H₅⁴⁺ as an irregular cluster: a lower bound from the local energy, built term by term

An electron moves around these fixed nuclei, with positions (x, y, z) in bohr:
  1: charge 1 at (−1, 0.5, −0.3)
  2: charge 1 at (−0.9, −0.3, 0.4)
  3: charge 1 at (0.2, 0.3, −0.2)
  4: charge 1 at (0.5, −1.1, −0.2)
  5: charge 1 at (1.2, 0.6, 0.2)
E is the ground-state energy. In atomic units, without the constant repulsion between the nuclei, H = −∇²/2 + V, where V is the sum over the nuclei of −(charge)/(distance from the nucleus). Write Δ for ∇².
A variational calculation with many Gaussians gives E ≈ −3.5448 (computed). The task is to prove a lower bound without a basis set.

Terms that are alike share a coefficient, and are written as sums:
  Σ is over all the nuclei
  Σ_A is over nucleus 1
  Σ_B is over nucleus 2
  Σ_C is over nucleus 3
  Σ_D is over nucleus 4
  Σ_F is over nucleus 5
  Σ_L is over the pair (3, 5), 1.1 apart
  Σ_M is over the pair (1, 3), 1.2 apart
  Σ_N is over the pair (2, 3), 1.4 apart
  Σ_P is over the pair (2, 4), 1.7 apart
  Σ_T is over the triple (1, 2, 3)
  Σ_U is over the triple (3, 4, 5)
Inside a sum, a, b and d are the electron's distances from the first, second and third nucleus. So |∇a| = 1 and Δa = 2/a, and c = ∇a·∇b is the cosine of the angle between the directions to the two nuclei. Also r² = x² + y² + z².

The local energy of φ = exp(−S) is
  W = Hφ/φ = V + ΔS/2 − |∇S|²/2.
For any state ψ, integration by parts gives ⟨ψ|H − W|ψ⟩ = ∫|∇ψ − ψ∇φ/φ|²/2 ≥ 0, so E ≥ inf W (Barta's inequality). Here S must be finite inside the region. It may have cusps, but no kink across a surface, which would add a delta function to W. W is concave in the coefficients of S, so optimizing them is a convex problem with one constraint for each configuration, and only a few constraints are active. Adding a multiple of f to S changes W at the rate Δf/2 − ∇S·∇f. It can raise the best bound by at most its coefficient times the sum of these rates, weighted by the active constraints' Lagrange multipliers. Limits are for ε → 0⁺. Where W diverges, the constraint is that its leading coefficient is not negative, and the rates are those of that coefficient. The rates use the printed coefficients. Multipliers and optimized values are only computed. The multipliers add up to 1, apart from those where W diverges, and negligible ones are left out. “Proved” means that W ≥ the bound was verified for all configurations by interval arithmetic on boxes, with 1/r as a coordinate far away, and with each pole bounded through its coefficient. Proved bounds are rounded down, and the gaps and their percentages come from the bounds and E as printed.

Start with S = α Σ_A(a) + β Σ_B(a) + γ Σ_C(a) + δ Σ_D(a) + η Σ_F(a), a product of orbitals on all the nuclei. W's poles at the nuclei must not be negative, so α ≥ 1, β ≥ 1, γ ≥ 1, δ ≥ 1 and η ≥ 1. But far away all the ∇a are parallel, so |∇S|² tends to at least 25, and the best bound is only −25/2. S needs each cusp only near its own nucleus.

Each new term comes from a scan of simple ones, with additive constants sized from the variational calculation. Every candidate in turn is added, with all the coefficients roughly optimized, and one is picked by how close its bound comes to the computed E, with a penalty for a long formula. The other candidates shown are sampled afterwards, favouring those that gain, but leaving out any that beat it or nearly tie. Pairs of the candidates shown are tried too, though some may be skipped. A pair is kept only if it looks clearly better than those tried that include the term picked and have no tiny coefficient. The search also tries dropping a term that it added earlier, or changing any additive constant in it. These tries are reported only when they are adopted.

Round 1. About 390 candidates are tried for a term ζf, including these:
  f = xy/(0.2 + r²)², Δf = 24r²xy/(0.2 + r²)⁴ − 28xy/(0.2 + r²)³.
  f = Σ_N(ab/(0.3 + a + b)), Δf = Σ_N(2a/(b(0.3 + a + b)) + 2b/(a(0.3 + a + b)) + 2c/(0.3 + a + b) − 2a(2 + c)/(0.3 + a + b)² − 2b(2 + c)/(0.3 + a + b)² + 4ab(1 + c)/(0.3 + a + b)³).
  f = Σ_N(b/(1 + a)), Δf = Σ_N(2/(b(1 + a)) − 2b/(a(1 + a)²) − 2c/(1 + a)² + 2b/(1 + a)³).
  f = ln(Σ(exp(−1.2a))), for which, with m for the sum, ∇m = Σ((−1.2 exp(−1.2a))∇a), Δm = Σ((1.44 − 2.4/a) exp(−1.2a)) and Δf = Δm/m − |∇m|²/m².
  f = Σ_U(1/(a + b + d)).
  f = Σ_F(ln(1 + a)), Δf = Σ_F(2/(a(1 + a)) − 1/(1 + a)²).
With all the coefficients optimized again:
  f | best ζ | bound
  xy/(0.2 + r²)² | no gain (meaning under about 1% of what is left to gain)
  Σ_N(ab/(0.3 + a + b)) | 2.4 | −5.08
  Σ_N(b/(1 + a)) | −2.1 | −7.56
  ln(Σ(exp(−1.2a))) | −1.3 | −3.69
  Σ_U(1/(a + b + d)) | −12 | −9.80
  Σ_F(ln(1 + a)) | 0.34 | −11.09
Keep ln(Σ(exp(−1.2a))), so that S = α Σ_A(a) + β Σ_B(a) + γ Σ_C(a) + δ Σ_D(a) + η Σ_F(a) + ζ ln(Σ(exp(−1.2a))).
With ζ = −1.28, η = 0.07, δ = 0.07, γ = 0.3, β = 0.12 and α = 0.1, E ≥ −3.701 is proved, which leaves a gap of 0.16 to the computed E.
At the optimum, the active constraints are:
  (1) (0.36, 0.25, −0.69), 0.52 from nucleus 3: multiplier 0.46
  (2) (0.22, 0.01, 0.42), 0.68 from nucleus 3: multiplier 0.33
  (3) (−1.21, −0.33, 0.41), 0.31 from nucleus 2: multiplier 0.12
  (4) (−1.26, 0.48, −0.26), 0.26 from nucleus 1: multiplier 0.09

Round 2. About 330 candidates are tried for a term κf, including these:
  f = Σ_D(1/(1 + a²)), Δf = Σ_D(8a²/(1 + a²)³ − 6/(1 + a²)²).
  f = Σ_M(ln(a + b)), Δf = Σ_M(2/(a(a + b)) + 2/(b(a + b)) − 2(1 + c)/(a + b)²).
  f = Σ_M(ln(a² + b²)), Δf = Σ_M(12/(a² + b²) − 4a²/(a² + b²)² − 4b²/(a² + b²)² − 8abc/(a² + b²)²).
  f = Σ_N((a − b)⁴), Δf = Σ_N(8(a − b)³/a − 8(a − b)³/b + 24(1 − c)(a − b)²).
With all the coefficients optimized again:
  f | rates at (1), (2), (3), (4) | weighted sum | best κ | bound
  Σ_D(1/(1 + a²)) | 0.14, 0.025, 0.25, 0.19 | 0.12 | 0.15 | −3.684
  Σ_M(ln(a + b)) | −0.34, −0.26, −0.76, −0.17 | −0.35 | −0.11 | −3.668
  Σ_M(ln(a² + b²)) | −0.42, −0.35, −1.5, −1.4 | −0.61 | −0.026 | −3.683
  Σ_N((a − b)⁴) | −4.6, 3.0, −24, 0.75 | −3.9 | −0.0040 | −3.688
Keep Σ_M(ln(a + b)), so that S = α Σ_A(a) + β Σ_B(a) + γ Σ_C(a) + δ Σ_D(a) + η Σ_F(a) + ζ ln(Σ(exp(−1.2a))) + κ Σ_M(ln(a + b)).
With κ = −0.1, ζ = −1.3, η = 0.05, δ = 0.07, γ = 0.36, β = 0.13 and α = 0.14, E ≥ −3.673 is proved, which leaves a gap of 0.13.
At the optimum, the active constraints are:
  (1) (0.49, 0.24, −0.68), 0.56 from nucleus 3: multiplier 0.41
  (2) (0.29, −0.06, 0.47), 0.77 from nucleus 3: multiplier 0.24
  (3) (−1.22, −0.42, 0.49), 0.35 from nucleus 2: multiplier 0.21
  (4) (−0.3, 0.4, −0.2), 0.51 from nucleus 3: multiplier 0.14
  (5) (ε − 1, 0.5, −0.3), on nucleus 1: εW → α − 0.729ζ + 0.819κ − 1 (to three digits), multiplier 0.12

Round 3. About 330 candidates are tried for a term νf, including these:
  f = Σ_N(1/(1 + ab)), Δf = Σ_N(−2a/(b(1 + ab)²) − 2b/(a(1 + ab)²) − 2c/(1 + ab)² + 2a²/(1 + ab)³ + 2b²/(1 + ab)³ + 4abc/(1 + ab)³).
  f = Σ_A(1/(2 + a²)), Δf = Σ_A(8a²/(2 + a²)³ − 6/(2 + a²)²).
  f = Σ_P(ln(a + b)), Δf = Σ_P(2/(a(a + b)) + 2/(b(a + b)) − 2(1 + c)/(a + b)²).
  f = ln(Σ_A(exp(−2a)) + Σ_B(exp(−2a)) + Σ_C(exp(−2a)) + 2 Σ_D(exp(−2a)) + Σ_F(exp(−2a))).
  f = Σ_N(b/(3 + a)), Δf = Σ_N(2/(b(3 + a)) − 2b/(a(3 + a)²) − 2c/(3 + a)² + 2b/(3 + a)³).
  f = ln(2 + r²), Δf = 6/(2 + r²) − 4r²/(2 + r²)².
  f = Σ_L(ln(2 + (a − b)²)), Δf = Σ_L(4(a − b)/(a(2 + (a − b)²)) − 4(a − b)/(b(2 + (a − b)²)) + 4(1 − c)/(2 + (a − b)²) + 8(a − b)²(c − 1)/(2 + (a − b)²)²).
With all the coefficients optimized again:
  f | rates at (1), (2), (3), (4), (5) | weighted sum | best ν | bound
  Σ_N(1/(1 + ab)) | 0.49, 0.16, 0.31, −0.37, 0 | 0.25 | 0.074 | −3.654
  Σ_A(1/(2 + a²)) | 0.13, 0.11, 0.18, −0.46, 0 | 0.053 | 0.49 | −3.662
  Σ_P(ln(a + b)) | −0.38, 0.22, −0.38, 0.065, 0 | −0.17 | −0.15 | −3.649
  ln(Σ_A(exp(−2a)) + Σ_B(exp(−2a)) + Σ_C(exp(−2a)) + 2 Σ_D(exp(−2a)) + Σ_F(exp(−2a))) | 0.73, 0.75, −0.55, −0.73, −1.6 | 0.070 | 0.16 | −3.661
  Σ_N(b/(3 + a)) | 0.025, 0.014, −0.61, 0.37, 0 | −0.063 | −0.59 | −3.643
  ln(2 + r²) | −0.11, 0.60, −0.91, 0.88, 0 | 0.031 | 0.093 | −3.666
  Σ_L(ln(2 + (a − b)²)) | 0.42, 0.72, −0.054, −0.80, 0 | 0.22 | 0.046 | −3.659
Keep Σ_N(b/(3 + a)), so that S = α Σ_A(a) + β Σ_B(a) + γ Σ_C(a) + δ Σ_D(a) + η Σ_F(a) + ζ ln(Σ(exp(−1.2a))) + κ Σ_M(ln(a + b)) + ν Σ_N(b/(3 + a)).
With ν = −0.6, κ = −0.1, ζ = −1.2, η = 0.09, δ = 0.084, γ = 0.49, β = 0.122 and α = 0.21, E ≥ −3.648 is proved, which leaves a gap of 0.10.
At the optimum, the active constraints with the largest multipliers are:
  (1) (0.22, −0.03, 0.36), 0.65 from nucleus 3: multiplier 0.37
  (2) (0.5, 0.18, −0.68), 0.58 from nucleus 3: multiplier 0.21
  (3) (−1.3, −0.6, 0.6), 0.54 from nucleus 2: multiplier 0.17
  (4) (−0.23, 0.26, −0.17), 0.43 from nucleus 3: multiplier 0.13

Round 4. About 320 candidates are tried for a term τf, including these:
  f = Σ_D(1/(1 + a²)).
  f = Σ_T(ln(a² + b² + d²)).
  f = Σ_P(ln(1 + (a − b)²)), Δf = Σ_P(4(a − b)/(a(1 + (a − b)²)) − 4(a − b)/(b(1 + (a − b)²)) + 4(1 − c)/(1 + (a − b)²) + 8(a − b)²(c − 1)/(1 + (a − b)²)²).
  f = ln(Σ_A(exp(−2a)) + Σ_B(exp(−2a)) + Σ_C(exp(−2a)) + 2 Σ_D(exp(−2a)) + Σ_F(exp(−2a))).
  f = Σ_U(1/(a + b + d)).
  f = 1/(2 + r²), Δf = 8r²/(2 + r²)³ − 6/(2 + r²)².
  f = √(1 + r²), Δf = 3/√(1 + r²) − r²/((1 + r²)√(1 + r²)).
With all the coefficients optimized again:
  f | best τ | bound
  Σ_D(1/(1 + a²)) | 0.12 | −3.637
  Σ_T(ln(a² + b² + d²)) | no gain
  Σ_P(ln(1 + (a − b)²)) | 0.0055 | −3.642
  ln(Σ_A(exp(−2a)) + Σ_B(exp(−2a)) + Σ_C(exp(−2a)) + 2 Σ_D(exp(−2a)) + Σ_F(exp(−2a))) | 0.13 | −3.639
  Σ_U(1/(a + b + d)) | no gain
  1/(2 + r²) | −0.22 | −3.632
  √(1 + r²) | 0.33 | −3.620
Keep √(1 + r²), so that S = α Σ_A(a) + β Σ_B(a) + γ Σ_C(a) + δ Σ_D(a) + η Σ_F(a) + ζ ln(Σ(exp(−1.2a))) + κ Σ_M(ln(a + b)) + ν Σ_N(b/(3 + a)) + τ√(1 + r²).
With τ = 0.3, ν = −0.8, κ = −0.07, ζ = −1.27, η = 0.01, δ = 0.03, γ = 0.43, β = 0.003 and α = 0.152, E ≥ −3.622 is proved, which leaves a gap of 0.077.
At the optimum, the active constraints are:
  (1) (0.72, 0.1, −0.54), 0.65 from nucleus 3: multiplier 0.41
  (2) (−0.52, 0.07, 0.03), 0.65 from nucleus 2: multiplier 0.26
  (3) (−1.4, −0.5, 0.5), 0.55 from nucleus 2: multiplier 0.14
  (4) (−1.44, 0.44, −0.22), 0.45 from nucleus 1: multiplier 0.11
  (5) (1.55, 0.64, 0.26), 0.36 from nucleus 5: multiplier 0.05
  (6) (0, 0.3, −0.1), 0.22 from nucleus 3: multiplier 0.03

Round 5. About 320 candidates are tried for a term ξf, including these:
  f = Σ_T(abd/(a + b + d)²).
  f = Σ_P((a − b)²), Δf = Σ_P(12 − 4a/b − 4b/a − 4c).
  f = √(0.2 + r²), Δf = 3/√(0.2 + r²) − r²/((0.2 + r²)√(0.2 + r²)).
  f = ln(Σ_A(exp(−2a)) + Σ_B(exp(−2a)) + Σ_C(exp(−2a)) + 1.5 Σ_D(exp(−2a)) + Σ_F(exp(−2a))).
  f = x²/(2 + r²)², Δf = 2/(2 + r²)² − 28x²/(2 + r²)³ + 24r²x²/(2 + r²)⁴.
With all the coefficients optimized again:
  f | rates at (1), (2), (3), (4), (5), (6) | weighted sum | best ξ | bound
  Σ_T(abd/(a + b + d)²) | −0.037, −0.058, −0.094, −0.033, −0.20, 0.46 | −0.043 | −0.092 | −3.616
  Σ_P((a − b)²) | −0.69, −0.28, −2.2, −2.3, −0.20, 1.0 | −0.90 | −0.0049 | −3.617
  √(0.2 + r²) | −0.217, 1.58, −1.36, −1.20, −1.51, 2.35 | −0.0056 | no gain
  ln(Σ_A(exp(−2a)) + Σ_B(exp(−2a)) + Σ_C(exp(−2a)) + 1.5 Σ_D(exp(−2a)) + Σ_F(exp(−2a))) | 0.74, −0.68, 1.1, 0.24, −0.55, −4.2 | 0.15 | 0.11 | −3.609
  x²/(2 + r²)² | −0.19, −0.13, −0.071, −0.13, −0.068, 0.23 | −0.13 | −0.19 | −3.605
Keep x²/(2 + r²)², so that S = α Σ_A(a) + β Σ_B(a) + γ Σ_C(a) + δ Σ_D(a) + η Σ_F(a) + ζ ln(Σ(exp(−1.2a))) + κ Σ_M(ln(a + b)) + ν Σ_N(b/(3 + a)) + τ√(1 + r²) + ξx²/(2 + r²)².
With ξ = −0.2, τ = 0.57, ν = −1, κ = −0.04, ζ = −1.34, η = −0.06, δ = −0.06, γ = 0.4, β = −0.07 and α = 0.067, E ≥ −3.607 is proved, which leaves a gap of 0.062.

In all, S = 0.067 Σ_A(a) − 0.07 Σ_B(a) + 0.4 Σ_C(a) − 0.06 Σ_D(a) − 0.06 Σ_F(a) − 1.34 ln(Σ(exp(−1.2a))) − 0.04 Σ_M(ln(a + b)) − Σ_N(b/(3 + a)) + 0.57√(1 + r²) − 0.2x²/(2 + r²)²
gives E ≥ −3.607. The gap is 1.8% of the binding energy, −E.